Anisotropic two-photon Rabi model: lowest level of a sector

A doublet (σz = ±1, σ₊ = σ₋† = |↑⟩⟨↓|) couples to an untruncated oscillator a. In units of a's quantum,
H = a†a + 2.5σz + 0.1(a²σ₊ + a†²σ₋) + 0.2(a†²σ₊ + a²σ₋).
Enclose the lowest energy E among the states that H connects to |0,↓⟩ (no quanta).

Bounds are rounded outwards (lower ones down, upper ones up). Gaps, misses and percentage errors come from the printed numbers.

a²σ₊ annihilates |0,↓⟩, and a†²σ₊ and a†²σ₋ alternately generate |0,↓⟩, |2,↑⟩, |4,↓⟩, |6,↑⟩, |8,↓⟩, …. In this chain d(n) = ⟨n|H|n⟩ and β(n) = ⟨n−1|H|n⟩², counting sites from 0.
|4j,↓⟩: d(2j) = 4j − 2.5, β(2j) = 0.01(4j)(4j−1).
|4j+2,↑⟩: d(2j+1) = (4j+2) + 2.5 = 4j + 4.5, β(2j+1) = 0.04(4j+2)(4j+1).
Thus d = −2.5, 4.5, 1.5, 8.5, 5.5, 12.5, 9.5, 16.5, … and β = 0, 0.08, 0.12, 1.2, 0.56, 3.6, 1.32, 7.28, ….

For any weight q > 0, a link can lower the energy by at most qψ(n)² + (β/q)ψ(n−1)², by a completed square. So H ≥ diag R, with R(n) = d(n) − q(n) − β(n+1)/q(n+1) and q(0) = 0. The weights q(2j) = 0.8(4j) and q(2j+1) = 0.8(4j+2) give
R(2j) = 4j − 2.5 − 0.8(4j) − 0.05(4j+1) = 0.6j − 2.55,
R(2j+1) = 4j + 4.5 − 0.8(4j+2) − 0.0125(4j+3) = 0.75j + 2.8625.
So R = −2.55, 2.8625, −1.95, 3.6125, −1.35, … and E ≥ R(0) = −2.55.

Now keep sites 0 to 3 exact. Beyond site 3, R(n) ≥ R(4) = −1.35 ≥ x = −2.5116, so there the pivots of H − x, eliminated inwards by p(n) = d(n) − x − β(n+1)/p(n+1), are at least q(n). From q(4) = 6.4, rounding down:
p(3): 11.0116 − 0.56/6.4 → 10.9241
p(2): 4.0116 − 1.2/10.9241 → 3.9017
p(1): 7.0116 − 0.12/3.9017 → 6.9808
p(0): 0.0116 − 0.08/6.9808 → 0.0001
All are positive, so E ≥ −2.5116. The state ψ = (50, −2) has Σψ² = 2504 and Σdψ² = −6250 + 18 = −6232, and the links subtract 2(100√0.08) ≥ 56.56, so ⟨H⟩ ≤ (−6232 − 56.56)/2504 ≤ −2.5114.

The coupling lowers the level by S = d(0) − E ≈ 0.0115. Each row is a separate certificate, whose pivots keep more digits than the worked ones.
last site kept | lower (pivots) | upper (chain cut there) | gap/S | time
1 | −2.511472 | −2.511409 | 0.0055 | 3 ms
2 | −2.5114621 | −2.5114587 | 3.0e-4 | 3 ms
3 | −2.511460163 | −2.511460151 | 1.0e-6 | 2 ms

The bound −2.55 misses by 335% of S, of which 23% is ⟨R⟩ − R(0) and 77% the dropped squares. Uncertified, ⟨a†a⟩ ≈ 0.00333 and ⟨σz⟩ ≈ −0.997.

Second-order perturbation theory about site 0 gives −2.5 − 0.08/7 ≈ −2.5114286, which is too high by 0.27% of S. Fourth order adds (0.08/7²)(0.08/7 − 0.12/4) ≈ −0.0000303, and the sum, −2.5114589, is too high by 0.011% of S. Without the odd links (rotating-wave approximation) the lowest level is the unpaired |0,↓⟩, at −2.5, which is too high by 100% of S.

With the couplings scaled by λ, new round weights, and the miss and S taken from each row's upper bound:
λ | bound from the least R | E | its miss/S
0.25 | −2.503125 | [−2.500715, −2.500714] | 338%
0.5 | −2.51250 | [−2.50286, −2.50285] | 339%
1.5 | −2.6000 | [−2.5259, −2.5258] | 288%
2 | −2.7000 | [−2.5463, −2.5462] | 333%
3 | −2.950 | [−2.607, −2.606] | 325%